C₂¹¹⁺ at a bond length of 1.5: a lower bound from the local energy, built term by term

An electron moves around two fixed nuclei on the z axis: A, of charge 6, at z = −0.75, and B, of charge 6, at z = 0.75. Its distances are a from A and b from B. E is the ground-state energy. In atomic units, without the constant Coulomb energy between A and B,
  H = −∇²/2 + V, with V = −6/a − 6/b.
A large variational calculation gives E ≈ −22.0430 (computed), and the continuum starts at 0. The task is to prove a lower bound without a basis set.

The configurations are |a − b| ≤ 1.5 ≤ a + b. Let c = (a² + b² − 2.25)/(2ab), the cosine of the angle between the directions to A and B. The lowest state is unique and has no nodes, so it is a function of a and b that is symmetric in a and b. With Δ = ∇²,
  |∇a|² = 1, |∇b|² = 1, ∇a·∇b = c, Δa = 2/a, Δb = 2/b.

The local energy of φ = exp(−S) is
  W = Hφ/φ = V + ΔS/2 − |∇S|²/2.
For any state ψ of this form, integration by parts gives ⟨ψ|H − W|ψ⟩ = ∫|∇ψ − ψ∇φ/φ|²/2 ≥ 0, so E ≥ inf W (Barta's inequality). Here S must be finite inside the region. It may have cusps, but no kink across a surface, which would add a delta function to W. W is concave in the coefficients of S, so optimizing them is a convex problem with one constraint for each configuration, and only a few constraints are active. Adding a multiple of f to S changes W at the rate Δf/2 − ∇S·∇f. It can raise the best bound by at most its coefficient times the sum of these rates, weighted by the active constraints' Lagrange multipliers. Limits are for ε → 0⁺. Where W diverges, the constraint is that its leading coefficient is not negative, and the rates are those of that coefficient. The rates use the printed coefficients. Multipliers and optimized values are only computed. The multipliers add up to 1, apart from those where W diverges, and negligible ones are left out. “Proved” means that W ≥ the bound, with its denominators cleared, was verified rigorously for all configurations by Bernstein subdivision. Proved bounds are rounded down, and the gaps and their percentages come from the bounds and E as printed.

Start with S = α(a + b), for which
  W = (α − 6)/a + (α − 6)/b − α² − α²c.
With α = 6, E ≥ −72 is proved, which leaves a gap of 50 to the computed E.
At the optimum, the active constraints are:
  (1) a = 1.7, b = 0.2 (on the axis, on the side of B): W = −2α² + 95α/17 − 570/17, multiplier 1
  (2) a = 1.5 + ε, b = ε (at B): εW → α − 6, multiplier 18
Constraint (1) lies on a = 1.5 + b, where
  W = (α − 6)/b − 2α² + 2(α − 6)/(3 + 2b).

Each new term comes from a scan of simple ones, with constants sized from the variational wave function. Every candidate in turn is added, with all the coefficients roughly optimized, and one is picked by how much of the gap it closes, with a penalty for a long Δf. The other candidates shown are sampled afterwards, favouring those that gain, but leaving out any that beat it or nearly tie. Pairs of the candidates shown are tried too, though some may be skipped. A pair is kept only if it looks clearly better than those tried that include the term picked and have no tiny coefficient. The search also tries dropping a term that it added earlier, or changing any constant in it. These tries are reported only when they are adopted.

Round 1. About 40 candidates are tried for a term βf, including these:
  f = (a − b)²/(5 + (a − b)²), Δf = 5(45 − 87a² + 174ab − 87b² + 4a⁴ − 16a³b + 24a²b² − 16ab³ + 4b⁴)/(2ab(5 + a² − 2ab + b²)³).
  f = (a − b)⁶, Δf = 12(a − b)⁵/a − 12(a − b)⁵/b + 60(1 − c)(a − b)⁴.
  f = ln(2 + a + b), Δf = 2/(a(2 + a + b)) + 2/(b(2 + a + b)) − 2(1 + c)/(2 + a + b)².
  f = a²/(3 + a²) + b²/(3 + b²), Δf = 6/(3 + a²) − 14a²/(3 + a²)² + 8a⁴/(3 + a²)³ + 6/(3 + b²) − 14b²/(3 + b²)² + 8b⁴/(3 + b²)³.
With all the coefficients optimized again:
  f | rates at (1), (2) | weighted sum | best β | bound
  (a − b)²/(5 + (a − b)²) | −1.3, −0.29 | −6.5 | −10 | −22.8
  (a − b)⁶ | −200, −46 | −1000 | −0.073 | −30.3
  ln(2 + a + b) | −4.85, 0.286 | 0.30 | no gain (meaning under about 1% of what is left to gain)
  a²/(3 + a²) + b²/(3 + b²) | −4.0, 0 | −4 | no gain
Keep (a − b)²/(5 + (a − b)²), so that S = α(a + b) + β(a − b)²/(5 + (a − b)²).
With β = −10.18 and α = 3.11, E ≥ −22.83 is proved, which leaves a gap of 0.79.
At the optimum, the active constraints are:
  (1) a = 1.32, b = 0.35 (on the side of B): multiplier 0.64
  (2) a = 1.585, b = 0.085 (on the axis, on the side of B): multiplier 0.36

Round 2. About 40 candidates are tried for a term γf, including these:
  f = 1/(a² + b²), Δf = −2(9 − 2a² − 2b²)/(a² + b²)³.
  f = (a − b)²/(2 + (a − b)²), Δf = (18 − 51a² + 102ab − 51b² + 4a⁴ − 16a³b + 24a²b² − 16ab³ + 4b⁴)/(ab(2 + a² − 2ab + b²)³).
  f = ln(3 + a²) + ln(3 + b²), Δf = 6/(3 + a²) − 4a²/(3 + a²)² + 6/(3 + b²) − 4b²/(3 + b²)².
  f = (a − b)⁶.
With all the coefficients optimized again:
  f | rates at (1), (2) | weighted sum | best γ | bound
  1/(a² + b²) | −1.3, 3.0 | 0.25 | no gain
  (a − b)²/(2 + (a − b)²) | 2.4, −3.7 | 0.20 | 2.0 | −22.56
  ln(3 + a²) + ln(3 + b²) | 1.31, −2.55 | −0.080 | no gain
  (a − b)⁶ | 68, −510 | −140 | −0.0047 | −22.30
Keep (a − b)⁶, so that S = α(a + b) + β(a − b)²/(5 + (a − b)²) + γ(a − b)⁶.
With γ = −0.0047, β = −9.6 and α = 3.07, E ≥ −22.31 is proved, which leaves a gap of 0.27.
At the optimum, the active constraints are:
  (1) a = 1.42, b = 0.25 (on the side of B): multiplier 0.61
  (2) a = 1.563, b = 0.109 (on the side of B): multiplier 0.39

Round 3. About 40 candidates are tried for a term δf, including these:
  f = 1/(a² + b²).
  f = a²/(3 + a²) + b²/(3 + b²).
  f = ab/(1 + ab), Δf = −(9 − 12a² − 9ab − 12b² + 4a³b + 4ab³)/(4ab(1 + ab)³).
  f = a²/(1 + a²) + b²/(1 + b²), Δf = 6/(1 + a²) − 14a²/(1 + a²)² + 8a⁴/(1 + a²)³ + 6/(1 + b²) − 14b²/(1 + b²)² + 8b⁴/(1 + b²)³.
  f = a²/(3 + a) + b²/(3 + b), Δf = 6/(3 + a) − 6a/(3 + a)² + 2a²/(3 + a)³ + 6/(3 + b) − 6b/(3 + b)² + 2b²/(3 + b)³.
  f = ln(1 + a) + ln(1 + b), Δf = 2/(a(1 + a)) − 1/(1 + a)² + 2/(b(1 + b)) − 1/(1 + b)².
  f = ln(0.5 + a + b), Δf = 2/(a(0.5 + a + b)) + 2/(b(0.5 + a + b)) − 2(1 + c)/(0.5 + a + b)².
With all the coefficients optimized again:
  f | rates at (1), (2) | weighted sum | best δ | bound
  1/(a² + b²) | −0.64, 1.9 | 0.35 | 0.076 | −22.280
  a²/(3 + a²) + b²/(3 + b²) | 0.57, −0.51 | 0.15 | 0.16 | −22.284
  ab/(1 + ab) | −2.1, 2.1 | −0.46 | −0.049 | −22.282
  a²/(1 + a²) + b²/(1 + b²) | 0.27, 0.61 | 0.40 | 0.056 | −22.285
  a²/(3 + a) + b²/(3 + b) | 1.11, −1.15 | 0.23 | 0.30 | −22.245
  ln(1 + a) + ln(1 + b) | −1.1, 1.1 | −0.24 | −0.21 | −22.258
  ln(0.5 + a + b) | −0.14, −0.35 | −0.22 | −0.40 | −22.207
Keep ln(0.5 + a + b), so that S = α(a + b) + β(a − b)²/(5 + (a − b)²) + γ(a − b)⁶ + δ ln(0.5 + a + b).
With δ = −0.4, γ = −0.0047, β = −9.58 and α = 3.255, E ≥ −22.212 is proved, which leaves a gap of 0.17.
At the optimum, the active constraints are:
  (1) a = 1.493, b = 0.323 (on the side of B): multiplier 0.84
  (2) a = 1.64, b = 0.185 (on the side of B): multiplier 0.09
  (3) a = 1.4775, b = 0.0225 (between A and B, on the side of B): multiplier 0.07

Round 4. About 30 candidates are tried for a term ηf, including these:
  f = b/(0.3 + a) + a/(0.3 + b), Δf = 2/(b(0.3 + a)) − 2b/(a(0.3 + a)²) − 2c/(0.3 + a)² + 2b/(0.3 + a)³ + 2/(a(0.3 + b)) − 2a/(b(0.3 + b)²) − 2c/(0.3 + b)² + 2a/(0.3 + b)³.
  f = ln(0.3 + a) + ln(0.3 + b), Δf = 2/(a(0.3 + a)) − 1/(0.3 + a)² + 2/(b(0.3 + b)) − 1/(0.3 + b)².
  f = ln(0.5 + a²) + ln(0.5 + b²), Δf = 6/(0.5 + a²) − 4a²/(0.5 + a²)² + 6/(0.5 + b²) − 4b²/(0.5 + b²)².
  f = (a − b)²/(0.5 + (a − b)²), Δf = (9 − 66a² + 132ab − 66b² + 8a⁴ − 32a³b + 48a²b² − 32ab³ + 8b⁴)/(ab(1 + 2a² − 4ab + 2b²)³).
One more from the sample is left out, because its weighted sum of rates is unreliable.
With all the coefficients optimized again:
  f | rates at (1), (2), (3) | weighted sum | best η | bound
  b/(0.3 + a) + a/(0.3 + b) | 15, 7.0, −450 | −18 | no gain
  ln(0.3 + a) + ln(0.3 + b) | −6.0, −5.9, 120 | 2.8 | no gain
  ln(0.5 + a²) + ln(0.5 + b²) | −2.3, −3.4, 12 | −1.4 | no gain
  (a − b)²/(0.5 + (a − b)²) | 0.41, −0.82, −7.5 | −0.25 | −0.76 | −22.107
Keep (a − b)²/(0.5 + (a − b)²), so that S = α(a + b) + β(a − b)²/(5 + (a − b)²) + γ(a − b)⁶ + δ ln(0.5 + a + b) + η(a − b)²/(0.5 + (a − b)²).
With η = −0.76, δ = −0.4, γ = −0.0065, β = −8.85 and α = 3.2454, E ≥ −22.109 is proved, which leaves a gap of 0.066.

In all, S = 3.2454(a + b) − 8.85(a − b)²/(5 + (a − b)²) − 0.0065(a − b)⁶ − 0.4 ln(0.5 + a + b) − 0.76(a − b)²/(0.5 + (a − b)²)
gives E ≥ −22.109. The gap is 0.13% of the first one, and 0.30% of the binding energy. Optimized, all the terms give −22.107, and leaving out one that was added earlier would give:
  without (a − b)²/(5 + (a − b)²): −27.6
  without (a − b)⁶: −22.62
  without ln(0.5 + a + b): −22.197